Testing six moments of two qubits

X, Y, Z are Pauli matrices. Does any state have these means?
  (a) ⟨Z₁⟩ = 0.1, ⟨Z₂⟩ = 0.1, ⟨X₁X₂⟩ = 1, ⟨X₁Z₂⟩ = 0, ⟨Y₁Y₂⟩ = 0.6, ⟨Z₁X₂⟩ = 0
  (b) ⟨Z₁⟩ = −0.2, ⟨Z₂⟩ = −0.6, ⟨X₁X₂⟩ = 0, ⟨X₁Z₂⟩ = 1, ⟨Y₁Y₂⟩ = 0.8, ⟨Z₁X₂⟩ = 0.8
  (c) ⟨Z₁⟩ = 0.4, ⟨Z₂⟩ = 0.8, ⟨X₁X₂⟩ = −0.3, ⟨X₁Z₂⟩ = 0.6, ⟨Y₁Y₂⟩ = −0.4, ⟨Z₁X₂⟩ = −0.5
  (d) ⟨Z₁⟩ = −0.6, ⟨Z₂⟩ = 0, ⟨X₁X₂⟩ = −1, ⟨X₁Z₂⟩ = 0, ⟨Y₁Y₂⟩ = −0.1, ⟨Z₁X₂⟩ = 0.6

(a) For A = x₁ + x₂·Z₁ + x₃·X₁X₂ + x₄·iY₁Z₂ + x₅·iX₁Y₂ with real x, every state has ⟨A†A⟩ = xᵀMx ≥ 0. Here Mᵢⱼ is the real part of ⟨Oᵢ†Oⱼ⟩, for the operators O in A:
  M₁₁ = 1; M₁₂ = ⟨Z₁⟩; M₁₃ = ⟨X₁X₂⟩; M₁₄ = 0; M₁₅ = 0
  M₂₂ = 1; M₂₃ = 0; M₂₄ = ⟨X₁Z₂⟩; M₂₅ = −⟨Y₁Y₂⟩
  M₃₃ = 1; M₃₄ = 0; M₃₅ = −⟨Z₂⟩
  M₄₄ = 1; M₄₅ = −⟨Z₁X₂⟩
  M₅₅ = 1
With the given numbers, M = [[1, 0.1, 1, 0, 0], [0.1, 1, 0, 0, −0.6], [1, 0, 1, 0, −0.1], [0, 0, 0, 1, 0], [0, −0.6, −0.1, 0, 1]]. No principal 2 × 2 minor is negative. Completing squares,
  10xᵀMx = 10x₄² + (1/10)(10x₁ + x₂ + 10x₃)² + (1/10)(−6x₂ − x₃ + 10x₅)² + (1/630)(63x₂ − 16x₃)² − (319/630)x₃².

The squared forms are independent, so a negative coefficient makes xᵀMx negative for some x, and no state has these means. For example, A = 3 − Z₁ − 3X₁X₂ − iX₁Y₂ demands 20 − 6⟨Z₁⟩ − 18⟨X₁X₂⟩ − 2⟨Y₁Y₂⟩ − 6⟨Z₂⟩ ≥ 0, but 20 − 6·0.1 − 18 − 2·0.6 − 6·0.1 = −0.4.

(b) With the given numbers, M = [[1, −0.2, 0, 0, 0], [−0.2, 1, 0, 1, −0.8], [0, 0, 1, 0, 0.6], [0, 1, 0, 1, −0.8], [0, −0.8, 0.6, −0.8, 1]]. Completing squares,
  5xᵀMx = (1/5)(5x₁ − x₂)² + (1/5)(5x₃ + 3x₅)² + (1/5)(−5x₂ − 5x₄ + 4x₅)² − (1/5)x₂².

No state has these means: A = 1 + 4Z₁ − X₁X₂ − 3iY₁Z₂ + 2iX₁Y₂ demands 31 + 8⟨Z₁⟩ − 2⟨X₁X₂⟩ − 24⟨X₁Z₂⟩ − 16⟨Y₁Y₂⟩ + 4⟨Z₂⟩ + 12⟨Z₁X₂⟩ ≥ 0, but 31 + 8·(−0.2) − 24 − 16·0.8 + 4·(−0.6) + 12·0.8 = −0.2.

(c) With the given numbers, M = [[1, 0.4, −0.3, 0, 0], [0.4, 1, 0, 0.6, 0.4], [−0.3, 0, 1, 0, −0.8], [0, 0.6, 0, 1, 0.5], [0, 0.4, −0.8, 0.5, 1]]. Completing squares,
  10xᵀMx = (1/10)(10x₁ + 4x₂ − 3x₃)² + (1/10)(6x₂ + 10x₄ + 5x₅)² + (1/30)(2x₂ − 16x₃ + 15x₅)² + (17/30)(4x₂ + x₃)² − (22/5)x₂².

No state has these means: A = 1 − Z₁ + 3X₁X₂ − iY₁Z₂ + 3iX₁Y₂ demands 21 − 2⟨Z₁⟩ + 6⟨X₁X₂⟩ + 2⟨X₁Z₂⟩ + 6⟨Y₁Y₂⟩ − 18⟨Z₂⟩ + 6⟨Z₁X₂⟩ ≥ 0, but 21 − 2·0.4 + 6·(−0.3) + 2·0.6 + 6·(−0.4) − 18·0.8 + 6·(−0.5) = −0.2.

(d) With the given numbers, M = [[1, −0.6, −1, 0, 0], [−0.6, 1, 0, 0, 0.1], [−1, 0, 1, 0, 0], [0, 0, 0, 1, −0.6], [0, 0.1, 0, −0.6, 1]]. Completing squares,
  10xᵀMx = 10(−x₁ + x₃)² + (2/5)(5x₄ − 3x₅)² + (1/160)(5x₂ + 32x₅)² + (1/1120)(−64x₁ + 105x₂)² − (128/35)x₁².

No state has these means: A = 1 + Z₁ + X₁X₂ demands 3 + 2⟨Z₁⟩ + 2⟨X₁X₂⟩ ≥ 0, but 3 + 2·(−0.6) + 2·(−1) = −0.2.